Four electrons on a sphere around a monopole

Four electrons move on a continuous sphere of radius R = 2 bohr, pierced evenly by four flux quanta (all Landau levels, no Zeeman term). In units of R and ħ²/mR², and with kinetic momenta π, H = Σ½πᵢ² + ΣV over six pairs, with V = 2/r along the chord r. E is the lowest level with S = 1, L = 2.

Bounds are rounded outwards (lower ones down, upper ones up). Gaps come from the printed numbers.

Shells l = 2, 3, 4, 5, … have energies 1, 4, 8, 13, … This symmetry first occurs in the configuration (2)⁴, and has 1, 8, 12, 6, 11, 26, 6, … multiplets at kinetic energies 4, 7, 10, 11, 13, 14, 16, … So r ≤ 2 gives E ≥ 4 + 6 × 1 = 10.

In Legendre polynomials 1/r = ΣPₖ and r = 4/3 − (4/5)P₁ − (4/21)P₂ − (4/45)P₃ − (4/77)P₄ − … By exchange symmetry and angular momentum J, that state and the first of some other symmetries have these numbers of pairs.
pair | J | ⟨1/r⟩ = ⟨P₀⟩ + ⟨P₁⟩ + … | ⟨r⟩ | S = 1, L = 2 | S = 2, L = 2 | S = 0, L = 3 | S = 1, L = 4
(2)², antisymmetric | 1 | 1 − 5/9 + 1/7 + 0 − 1/189 = 110/189 | 520/297 | 9/5 | 9/5 | 3/2 | 11/10
(2)², antisymmetric | 3 | 1 + 0 − 8/49 − 5/196 − 1/1764 = 715/882 | 2210/1617 | 11/5 | 21/5 | 3/2 | 29/10
(2)², symmetric | 2 | 1 − 1/3 − 3/49 + 2/49 + 1/441 = 286/441 | 2600/1617 | 8/7 | 0 | 3/2 | 9/14
(2)², symmetric | 4 | 1 + 4/9 + 4/49 + 1/196 + 1/15876 ≈ 1.5312 | 0.96177 | 6/7 | 0 | 3/2 | 19/14
For S = 1, L = 2, first order is 4 + 2 × (1.0476 + 1.7834 + 0.7412 + 1.3125), so E ≤ 13.770. Bazley's V ≥ Π(ΠV⁻¹Π)⁻¹Π, with Π projecting on this configuration, puts 1/⟨r⟩ for ⟨1/r⟩, giving 4 + 2 × (1.0281 + 1.6097 + 0.7108 + 0.8912) ≈ 12.480, but the untouched levels start at 7, so only that much is proved.

Projecting V + c on all products under a kinetic cut leaves the others above cut − 6c. For example 1/(V + 1.4) ≈ 0.332 − 0.122P₁ − 0.0584P₂ − 0.0336P₃ − … Against Rayleigh–Ritz there, relative to the Coulomb shift 9.12:
cut | multiplets | c | lower | upper | gap | time
10 | 9 | 0 | 10.000 | 13.296 | 36% | 60 ms
13 | 27 | 0 | 12.943 | 13.169 | 2.5% | 0.20 s
17 | 70 | 0.6 | 13.011 | 13.137 | 1.4% | 0.54 s
22 | 183 | 1.4 | 13.041 | 13.122 | 0.89% | 2.3 s
At the last cut c = 0 would give 13.024. Altogether 13.041 ≤ E ≤ 13.122. In the trial state's main configurations, the projected (and trial) state has weight 0.916 (0.891) in (2)⁴, 0.069 (0.088) in (2)³(3), 0.012 (0.016) in (2)²(3)², 0.001 (0.003) in (2)²(3)(4) and 0.001 (0.001) in (2)³(4), and its pairs average P₁ ≈ −0.206 (−0.208), P₂ ≈ −0.067 (−0.075) and P₃ ≈ 0.008 (0.007).

The same method encloses those other symmetries' lowest levels.
symmetry | first in | first order | lowest level | against E
S = 2, L = 2 | (2)⁴ | 4 + 2 × (1.0476 + 3.4048) ≈ 12.905 | [12.711, 12.730] | 0.311 to 0.411 below
S = 0, L = 3 | (2)⁴ | 4 + 2 × (0.8730 + 1.2160 + 0.9728 + 2.2968) ≈ 14.717 | [13.53, 13.68] | 0.408 to 0.639 above
S = 1, L = 4 | (2)⁴ | 4 + 2 × (0.6402 + 2.3509 + 0.4169 + 2.0781) ≈ 14.972 | [13.79, 13.94] | 0.668 to 0.899 above